Quenched free energy of a disordered three-state Potts ladder

Each site of an infinite two-leg ladder has one of three colours. A step adds a rung, with weight u if its colours agree or v if not, times x for each leg along which the colour repeats. Steps are independently of type A with (u, v) = (1, 5) or B with (u, v) = (5, 1), with probabilities 4/5 and 1/5, and x = 2 throughout. Bound γ = lim ⟨ln Z⟩/N = −βf per step.

Bounds are rounded outwards (lower ones down, upper ones up), as are the least and greatest ratios below. Gaps come from the printed numbers.

The state is the last rung, alike or unlike. From the old state (row) to the new (column), the transfer matrices are A = [6 50; 5 55] and B = [30 10; 25 11].

By Jensen, averaging Z itself bounds γ from above: (4/5)A + (1/5)B = [54 210; 45 231]/5 has the characteristic polynomial 25λ² − 1425λ + 3024 and top eigenvalue (285 + 3√7681)/10 ≈ 54.7924, so γ ≤ 4.0036. Multiplying each type's matrix by some c > 0 only adds ⟨ln c⟩ to γ, but can improve this annealed bound (Morita). Annealing shifts the types' frequencies to 0.869 and 0.131, and c = (3, 5) counters that. It gives [222 650; 185 715]/5, with eigenvalue (937 + √724049)/10 ≈ 178.7911, and subtracting (4/5) ln 3 + (1/5) ln 5 leaves γ ≤ 3.9855. Such weights on runs of 2, 3 and 4 steps give 3.9852664, 3.9852663 and 3.9852663. From below, ln Z is convex in the entries' logarithms, so each entry may be replaced by its geometric mean: [8.2784 36.239; 6.8986 39.863] has eigenvalue 46.4178, and γ ≥ 3.8376.

End the product of matrices with the column e = (1, 1), which doesn't change γ. A step M after the k steps W multiplies Z by a weighted mean of the ratios of WMe's components to We's, whatever came earlier. So the mean logarithms of the least and greatest ratio bound γ.
k = 0: Ae = (56, 60): 56 to 60; Be = (40, 36): 36 to 40. So (4/5) ln 56 + (1/5) ln 36 ≤ γ ≤ (4/5) ln 60 + (1/5) ln 40, or 3.936 ≤ γ ≤ 4.014.
k = 1: AAe = (3336, 3580): 417/7 to 179/3; ABe = (2040, 2180): 109/3 to 255/7; BAe = (2280, 2060): 57 to 515/9; BBe = (1560, 1396): 349/9 to 39. So (16/25) ln(417/7) + (4/25) ln(109/3) + (4/25) ln 57 + (1/25) ln(349/9) ≤ γ ≤ (16/25) ln(179/3) + (4/25) ln(255/7) + (4/25) ln(515/9) + (1/25) ln 39, or 3.9838 ≤ γ ≤ 3.9862.
k = 2: AAAe = (199016, 213580): 59.657 to 59.660; AABe = (121240, 130100): 36.340 to 36.343; ABAe = (116680, 124700): 2917/51 to 57.202; ABBe = (79160, 84580): 38.798 to 1979/51; BAAe = (135880, 122780): 3397/57 to 59.602; BABe = (83000, 74980): 36.398 to 2075/57; BBAe = (89000, 79660): 2225/39 to 57.064; BBBe = (60760, 54356): 38.936 to 1519/39. The unrounded ratios give 3.985223 ≤ γ ≤ 3.985293.
k = 3: AAAAe = (11873096, 12741980): 59.659 to 59.660; AAABe = (7232440, 7761700): 36.340 to 36.341; AABAe = (6935080, 7441900): 57.201 to 57.202; AABBe = (4703960, 5047700): 38.798 to 38.799; ABAAe = (6954280, 7432300): 59.601 to 59.602; ABABe = (4247000, 4538900): 36.398 to 36.399; ABBAe = (4517000, 4826300): 57.061 to 57.062; ABBBe = (3082360, 3293380): 38.938 to 38.939; BAAAe = (8106280, 7324780): 59.657 to 59.658; BAABe = (4938200, 4462100): 36.342 to 36.343; BABAe = (4747400, 4288700): 57.197 to 57.198; BABBe = (3220600, 2909380): 38.802 to 38.803; BBAAe = (5304200, 4747580): 59.597 to 59.599; BBABe = (3239800, 2899780): 36.401 to 36.403; BBBAe = (3466600, 3101260): 57.053 to 57.055; BBBBe = (2366360, 2116916): 38.945 to 38.947. The unrounded ratios give 3.9852649 ≤ γ ≤ 3.9852671.

Gaps are relative to the plain annealed bound's excess over the last row's midpoint, 0.0183.
k | sequences | γ ≥ | γ ≤ | gap | time
3 | 16 | 3.9852649 | 3.9852671 | 0.012% | <0.01 s
4 | 32 | 3.985266191 | 3.985266254 | 0.00034% | <0.01 s
5 | 64 | 3.985266229 | 3.985266232 | 1.6×10⁻⁵% | <0.01 s

The periodic chain AABAA grows at 3.9809 per step, below γ. Long pure stretches, with eigenvalues (61 + √3401)/2 and (41 + √1361)/2, give 4.0034, above γ.